Temple's bound for H₇⁶⁺ as a piece of the simple cubic lattice

Nuclei 1–7, each of charge 1, are fixed at (0,0,1), (0,1,1), (1,0,0), (1,1,0), (1,1,1), (2,0,1) and (2,1,1), in units of 3. An electron in ℝ³, at distances r₁, …, r₇ from them, has H = −½Δ − 1/r₁ − … − 1/r₇ in atomic units. We enclose its ground energy E from a trial function's mean ⟨H⟩ and variance σ².

Bounds are rounded outwards (lower ones down, upper ones up), and gaps come from the printed numbers. Each basis's ⟨H⟩ and Eckart's numerator are rounded up, and ρ and Eckart's denominator down.

The point group Cs makes the sites within {1,6} and {2,7} equivalent. The distances, which the sums use unrounded, are
site | to 1 | to 2 | to 3 | to 4 | to 5 | to 6 | to 7 | others' charge/distance, summed | ⟨H⟩ in its 1s orbital
1 | 0 | 3 | 4.24 | 5.20 | 4.24 | 6 | 6.71 | 1.31 | −1.81
2 | 3 | 0 | 5.20 | 4.24 | 3 | 6.71 | 6 | 1.41 | −1.90
3 | 4.24 | 5.20 | 0 | 3 | 4.24 | 4.24 | 5.20 | 1.43 | −1.92
4 | 5.20 | 4.24 | 3 | 0 | 3 | 5.20 | 4.24 | 1.52 | −2.02
5 | 4.24 | 3 | 4.24 | 3 | 0 | 4.24 | 3 | 1.71 | −2.20

The ground state has no node, so the group leaves it unchanged, and all trial functions below are invariant too. If ρ is at most the next level of that symmetry, then ⟨(H−E)(H−ρ)⟩ ≥ 0, so E ≥ ⟨H⟩ − σ²/(ρ − ⟨H⟩) once ⟨H⟩ < ρ. Birman–Schwinger with N Sturmian shells on each of the 7 sites and a bounded tail certifies these floors under the first three such levels:
N | lowest | second | third | time
2 | −4.51 | −4.51 | −4.51 | 30 ms
4 | −2.59 | −2.50 | −2.48 | 50 ms
6 | −2.34 | −2.11 | −2.04 | 0.1 s
8 | −2.31 | −2.06 | −1.96 | 0.9 s
10 | −2.299 | −2.038 | −1.940 | 3.2 s
So take ρ = −2.04.

As a first trial function u, add up
e^(−0.8rᵢ²) for i = 1,6;
2e^(−0.8rᵢ²) for i = 2,7;
2e^(−0.8r₃²);
4e^(−0.8r₄²);
3e^(−0.1r₅²) + 10e^(−0.8r₅²).
With T = −½Δ and V = T − H, normalized u has ⟨T⟩ = 0.408, ⟨V⟩ = 2.588, ‖Tu‖² = 0.6135, 2⟨Tu,Vu⟩ = 2.9541 and ⟨V²⟩ = 7.4948. So ⟨H⟩ is in [−2.180, −2.179] and σ² = ‖Hu‖² − ⟨H⟩² ≈ 0.6135 − 2.9541 + 7.4948 − 4.7513, from unrounded integrals, is at most 0.403, which gives E ≥ −2.180 − 0.403/0.139 ≥ −5.08.

Now give each site Gaussians with exponents 0.02×2.5ʲ, j = 0–31 for s, 1–10 for p, 1–6 for d and 2–4 for f, and keep their combinations of that symmetry; the interval integrals take 19 s. Temple uses the Ritz vector, and Lehmann's bound is Temple's maximized over the basis, which grows in j or in angular momentum, whichever gives the smaller σ². The split is the percentage of σ² within 0.12 of a site, from 0.12 to 1.2, and beyond 1.2 (uncertified).
basis | size | ⟨H⟩ | σ² ≤ | split | Temple | Lehmann | its gap/(−E)
s, j≤3 | 20 | −2.198 | 0.299 | 31/51/18 | −4.10 | −3.95 | 76%
s, j≤6 | 35 | −2.250 | 0.232 | 72/16/12 | −3.36 | −3.19 | 41%
s, j≤10 | 55 | −2.251 | 0.0779 | 51/13/36 | −2.63 | −2.60 | 15%
sp, j≤10 | 175 | −2.288 | 0.0391 | 89/3/8 | −2.45 | −2.43 | 6.2%
sp, j≤15 | 200 | −2.2885 | 0.00760 | 48/9/43 | −2.320 | −2.317 | 1.2%
spd, j≤15 | 314 | −2.2904 | 0.00383 | 95/1/4 | −2.306 | −2.306 | 0.68%
spd, j≤20 | 339 | −2.29045 | 0.000563 | 67/7/26 | −2.2927 | −2.2926 | 0.094%
spd, j≤25 | 364 | −2.290453 | 0.000231 | 19/17/64 | −2.29138 | −2.29125 | 0.035%
spdf, j≤25 | 442 | −2.290496 | 5.78×10⁻⁵ | 67/11/22 | −2.29073 | −2.29071 | 0.0093%
spdf, j≤31 | 472 | −2.2904968 | 2.27×10⁻⁵ | 16/27/57 | −2.290588 | −2.290571 | 0.0032%
In the last row Temple's bound is 2.27×10⁻⁵/0.250 ≈ 9.1×10⁻⁵ under ⟨H⟩, and beats the Sturmian floor −2.299.

Raising the top exponent from 18626 to 1.8×10⁶ divides σ² by 6.8 and lifts Temple's bound by 0.013, while the unrounded ⟨H⟩ moves by 7×10⁻⁹. A missing cusp costs variance in proportion to (charge × ψ)² at the site. The best ψ has |ψ| = 0.046 at {1,6}, |ψ| = 0.11 at {2,7}, |ψ| = 0.098 at {3}, |ψ| = 0.21 at {4} and |ψ| = 0.44 at {5}, which, counting every site, predicts shares of 2%, 9%, 3%, 16% and 70%; within 0.12 of the sites, the row spd, j≤15 has 2%, 9%, 3%, 16% and 70%.

Leaving out some of the 472 functions moves the two unrounded bounds as follows:
left out | ⟨H⟩ rises by | Lehmann falls by
j>10 | 6.9×10⁻⁶ | 0.12
exponents up to 0.05 | 2.9×10⁻⁷ | 3.5×10⁻⁶
p | 0.0017 | 0.021
d | 0.0012 | 0.0077
f | 4.3×10⁻⁵ | 0.00054
those on {1,6} | 0.00091 | 0.0035
those on {2,7} | 0.0047 | 0.010
those on {3} | 0.0018 | 0.0018
those on {4} | 0.0077 | 0.0074
those on {5} | 0.035 | 0.045

The second level's floor from N = 4, −2.50, is under E itself and can't serve as ρ. With ρ = −2.11 from N = 6, Temple's last gap would be 0.00013 in place of 9.1×10⁻⁵. Lehmann's method with two levels under ρ = −1.94 gives E ≥ −2.290550. Its floor for the second level of this symmetry, with the second Ritz value, puts that level in [−2.02433, −2.02399], which is [0.26616, 0.26656] above E. By Eckart's inequality, at most (⟨H⟩ − E)/(ρ − E) ≤ 5.4×10⁻⁵/0.250 ≤ 0.00022 of the last Ritz vector's squared norm lies outside the true state. Altogether −2.29055 ≤ E ≤ −2.2904968.